A one-dimensional mixture of three Bose gases and one Fermi gas with contact repulsion

Spinless particles fill an infinite line, with ħ = 1, total density 1 and pair potentials λc δ(x − x′). We bound the ground-state energy per particle, E, at λ = 0.02, 0.2, 0.5 and 2.

Species | Density | Mass | c with A | c with B | c with C | c with D
A (boson) | 0.2 | 1 | 6 | 3 | 3 | 3
B (boson) | 0.5 | 1 | 3 | 4 | 3 | 1
C (boson) | 0.1 | 1.25 | 3 | 3 | 3 | 2
D (fermion) | 0.2 | 5 | 3 | 1 | 2 | –

Bounds on E and e(γ) are rounded outwards (lower ones down, upper ones up). Gaps come from the printed numbers.

A Lieb–Liniger gas of density n, inverse mass μ and coupling g has the energy density μn³e(γ)/2, with γ = g/(μn). Here e rises from γ at weak coupling to π²/3, and is enclosed from its integral equation, at the unrounded γ. The lowest state of any symmetry is bosonic, so this is a lower bound for any set of species that share μ and g. Split H into such pieces, where the μ's of those that hold a species add to at most its 1/mass, and the g's of those that hold a pair to at most its λc. The pieces' energies add to a lower bound. Like fermions never meet, so their coupling counts as ∞.

λ | Piece | n | μ | g | γ | e(γ) ≥ | Energy
0.02 | ABCD | 1 | 0.067 | 0.02 | 0.299 | 0.2350 | 0.007873
0.02 | ABC | 0.8 | 0.68 | 0.04 | 0.0735 | 0.06541 | 0.011387
0.02 | AD | 0.4 | 0.043 | 0.04 | 2.33 | 1.158 | 0.001593
0.02 | A | 0.2 | 0.21 | 0.02 | 0.476 | 0.3512 | 0.000295
0.02 | B | 0.5 | 0.253 | 0.02 | 0.158 | 0.1330 | 0.002103
0.02 | D | 0.2 | 0.09 | ∞ | ∞ | 3.289 | 0.001184
So E ≥ 0.02443. Unused coupling: CD 0.02.
0.2 | ABCD | 1 | 0.16 | 0.2 | 1.25 | 0.7557 | 0.06046
0.2 | ABC | 0.8 | 0.639 | 0.4 | 0.782 | 0.5277 | 0.08632
0.2 | AD | 0.4 | 0.0389 | 0.32 | 20.6 | 2.737 | 0.00341
0.2 | A | 0.2 | 0.1621 | 0.28 | 8.64 | 2.204 | 0.00143
0.2 | B | 0.5 | 0.201 | 0.2 | 1.99 | 1.046 | 0.01314
0.2 | D | 0.2 | 0.0011 | ∞ | ∞ | 3.289 | 0.00001
So E ≥ 0.1647. Unused coupling: AD 0.08, CD 0.2.
0.5 | ABCD | 1 | 0.2 | 0.5 | 2.50 | 1.211 | 0.1211
0.5 | ABC | 0.8 | 0.6 | 1 | 2.08 | 1.078 | 0.1656
0.5 | A | 0.2 | 0.2 | 1.5 | 37.5 | 2.966 | 0.0024
0.5 | B | 0.5 | 0.2 | 0.5 | 5.00 | 1.768 | 0.0221
So E ≥ 0.311. Unused coupling: AD 1, CD 0.5.
2 | ABCD | 1 | 0.2 | 2 | 10.0 | 2.310 | 0.2310
2 | ABC | 0.8 | 0.6 | 3.6 | 7.50 | 2.096 | 0.3219
2 | AB | 0.7 | 0.11 | 0.4 | 5.19 | 1.800 | 0.0340
2 | A | 0.2 | 0.09 | 6 | 333 | 3.250 | 0.0012
2 | B | 0.5 | 0.09 | 2 | 44.4 | 3.013 | 0.0169
So E ≥ 0.605. Unused coupling: AC 0.4, AD 4, BC 0.4, CC 0.4, CD 2.

From above, a group of species shares one Lieb–Liniger wavefunction, with μ averaged over its particles and g over its pairs. Groups that overlap are independent, and add the mean field λc n n′ for each two of their species. Separate domains divide the line; n is then the density inside one, and its energy is weighted by its share.

λ | Group | Domain (share) | n | μ | g | γ | e(γ) ≤ | Energy
0.02 | ABC | 1 (1) | 0.8 | 0.975 | 0.0715625 | 0.0917 | 0.08050 | 0.020093
0.02 | D | 1 (1) | 0.2 | 0.2 | ∞ | ∞ | 3.290 | 0.002632
Mean field adds 0.005200, so E ≤ 0.02793.
0.2 | ABC | 1 (1) | 0.8 | 0.975 | 0.715625 | 0.917 | 0.5981 | 0.14929
0.2 | D | 1 (1) | 0.2 | 0.2 | ∞ | ∞ | 3.290 | 0.00263
Mean field adds 0.05200, so E ≤ 0.2040.
0.5 | AC | 1 (0.35) | 6/7 | 14/15 | 13/6 | 2.71 | 1.273 | 0.1309
0.5 | B | 2 (0.65) | 10/13 | 1 | 2 | 2.60 | 1.242 | 0.1837
0.5 | D | 2 (0.65) | 4/13 | 0.2 | ∞ | ∞ | 3.290 | 0.0062
Mean field adds 0.0769, so E ≤ 0.398.
2 | ABC | 1 (0.85) | 16/17 | 0.975 | 229/32 | 7.80 | 2.127 | 0.7348
2 | D | 2 (0.15) | 4/3 | 0.2 | ∞ | ∞ | 3.290 | 0.1170
So E ≤ 0.852.

Method | λ = 0.02 | λ = 0.2 | λ = 0.5 | λ = 2
E ≥, pieces of one species (0.04 s per λ) | 0.01294 | 0.0675 | 0.113 | 0.179
E ≥, pieces of up to two species (0.1 s) | 0.02032 | 0.1280 | 0.232 | 0.420
E ≥, pieces of up to three species (0.2 s) | 0.02402 | 0.1595 | 0.298 | 0.580
E ≥, pieces of up to four species (0.2 s) | 0.02443 | 0.1647 | 0.311 | 0.605
E ≤, all independent | 0.02835 | 0.2216 | 0.499 | 1.720
E ≤, one group | 1.34885 | 1.3489 | 1.349 | 1.349
E ≤, all apart | 0.05758 | 0.2858 | 0.500 | 0.895
E ≤, best grouping | 0.02793 | 0.2040 | 0.398 | 0.852
best gap/upper bound | 13% | 19% | 22% | 29%